Three lower bounds compared for a sextic potential in three dimensions

(a) A particle in three dimensions has H = −∇² + V with V = 2r⁶ + 2r⁴ − 2r² (ħ²/2m = 1). E₀ is its lowest energy. Bound E₀ by a solvable potential, by a factorization and by Temple's inequality.
(b) As in (a), with V = 9r⁶ + 2r⁴ − 2r².

Bounds are rounded outwards (lower ones down, upper ones up). Gaps, percentages and ratios of misses come from the rounded numbers as printed.

(a) The ground state has no node, so work among radial states. Here ∇²ψ = ψ″ + 2ψ′/r, with weight r².

The harmonic potential V₀ = 4r² has levels eₙ = 2(4n + 3). Since
  V − V₀ + 21/8 = 2r⁶ + 2r⁴ − 6r² + 21/8 = 2r²(r² − 2/3)² + (14/3)(r² − 3/4)² + r²/9 ≥ 0
min–max gives E₀ ≥ 6 − 21/8 = 27/8.

For real W(r), integrating ‖ψ′ + Wψ‖² by parts gives H = A†A + U, with A = d/dr + W and U = V + div W − W², where div W = W′ + 2W/r (it is enough to treat ψ that vanish near r = 0). As A†A ≥ 0, E₀ ≥ inf U, and a number lies under U if the difference can be written with no negative term. With W = br³ + ar, U = (2 − b²)r⁶ + (2 − 2ab)r⁴ + (−a² + 5b − 2)r² + 3a, and inf U is largest near a = 1.64 and b = 1.08. For W = 11r³/10 + 49r/30,
  div W = 11r²/2 + 49/10 and W² = 121r⁶/100 + 539r⁴/150 + 2401r²/900
  U = 79r⁶/100 − 239r⁴/150 + 749r²/900 + 49/10
  U − 49/10 = 79r⁶/100 − 239r⁴/150 + 749r²/900 = (79/100)r²(r² − 239/237)² + 41r²/1422 ≥ 0
so E₀ ≥ 49/10 = 4.9.

Let E₁ be the next level in this sector. The harmonic potential V₀ = 9r² has levels eₙ = 3(4n + 3). Since
  V − V₀ + 57/8 = 2r⁶ + 2r⁴ − 11r² + 57/8 = (r² − 1)²(2r² + 4) + 2(r² − 5/4)² ≥ 0
min–max gives E₁ ≥ 21 − 57/8 = 111/8. If E₁ ≥ ρ, then (H − E₀)(H − ρ) ≥ 0, so a state of mean energy η < ρ and variance σ² gives Temple's bounds η − σ²/(ρ − η) ≤ E₀ ≤ η.

For ψ = φ = e^(−3r²/2), (H − 9)ψ = (2r⁶ + 2r⁴ − 11r²)φ. Averaging over the normalized φ², ⟨rⁿ⁺²⟩/⟨rⁿ⟩ = (n + 3)/6, so ⟨r²⟩ = 1/2, ⟨r⁴⟩ = 5/12, ⟨r⁶⟩ = 35/72, ⟨r⁸⟩ = 35/48, ⟨r¹⁰⟩ = 385/288 and ⟨r¹²⟩ = 5005/1728. Then
  (ψ, (H − 9)ψ) = ⟨2r⁶ + 2r⁴ − 11r²⟩ = 35/36 + 5/6 − 11/2 = −133/36
  ‖(H − 9)ψ‖² = ⟨4r¹² + 8r¹⁰ − 40r⁸ − 44r⁶ + 121r⁴⟩ = 5005/432 + 385/36 − 175/6 − 385/18 + 605/12 = 9565/432
so η = 9 − 133/36 = 191/36 and σ² = 9565/432 − (133/36)² = 5503/648. Thus E₀ ≥ 191/36 − (5503/648)/(111/8 − 191/36) = 31945/7404 > 4.31.

So 4.90 ≤ E₀ ≤ 5.31, a gap of 7.6% of the zero-point energy (5.39). Numerically (uncertified) E₀ ≈ 5.024. On the same scale the lower bounds 3.37, 4.90 and 4.31 miss it by 31%, 2.3% and 13%, and the upper by 5.3%. Here the factorization comes 0.714/0.124 ≈ 5.8 times closer than Temple's inequality.

(b) The harmonic potential V₀ = 9r² has levels eₙ = 3(4n + 3). Since
  V − V₀ + 4 = 9r⁶ + 2r⁴ − 11r² + 4 = 9r²(r² − 1/2)² + 11(r² − 53/88)² + 7/704 ≥ 0
min–max gives E₀ ≥ 9 − 4 = 5.

With W = br³ + ar, U = (9 − b²)r⁶ + (2 − 2ab)r⁴ + (−a² + 5b − 2)r² + 3a, and inf U is largest near a = 2.32 and b = 1.96. For W = 2r³ + 7r/3,
  div W = 10r² + 7 and W² = 4r⁶ + 28r⁴/3 + 49r²/9
  U = 5r⁶ − 22r⁴/3 + 23r²/9 + 7
  U − 69/10 = 5r⁶ − 22r⁴/3 + 23r²/9 + 1/10 = 5r²(r² − 3/4)² + (1/6)(r² − 37/48)² + 67/69120 ≥ 0
so E₀ ≥ 69/10 = 6.9.

The harmonic potential V₀ = 16r² has levels eₙ = 4(4n + 3). Since
  V − V₀ + 26/3 = 9r⁶ + 2r⁴ − 18r² + 26/3 = 9r²(r² − 2/3)² + 14(r² − 11/14)² + 1/42 ≥ 0
min–max gives E₁ ≥ 28 − 26/3 = 58/3.

For ψ = φ = e^(−9r²/4), (H − 27/2)ψ = (9r⁶ + 2r⁴ − 89r²/4)φ. Averaging over the normalized φ², ⟨rⁿ⁺²⟩/⟨rⁿ⟩ = (n + 3)/9, so ⟨r²⟩ = 1/3, ⟨r⁴⟩ = 5/27, ⟨r⁶⟩ = 35/243, ⟨r⁸⟩ = 35/243, ⟨r¹⁰⟩ = 385/2187 and ⟨r¹²⟩ = 5005/19683. Then
  (ψ, (H − 27/2)ψ) = ⟨9r⁶ + 2r⁴ − 89r²/4⟩ = 35/27 + 10/27 − 89/12 = −23/4
  ‖(H − 27/2)ψ‖² = ⟨81r¹² + 36r¹⁰ − 793r⁸/2 − 89r⁶ + 7921r⁴/16⟩ = 5005/243 + 1540/243 − 27755/486 − 3115/243 + 39605/432 = 63095/1296
so η = 27/2 − 23/4 = 31/4 and σ² = 63095/1296 − (23/4)² = 10123/648. Thus E₀ ≥ 31/4 − (10123/648)/(58/3 − 31/4) = 96097/15012 > 6.40.

So 6.90 ≤ E₀ ≤ 7.75, a gap of 11% of the zero-point energy (7.45). Numerically (uncertified) E₀ ≈ 7.202. On the same scale the lower bounds 5.00, 6.90 and 6.40 miss it by 30%, 4.1% and 11%, and the upper by 7.4%. Here the factorization comes 0.802/0.302 ≈ 2.7 times closer than Temple's inequality.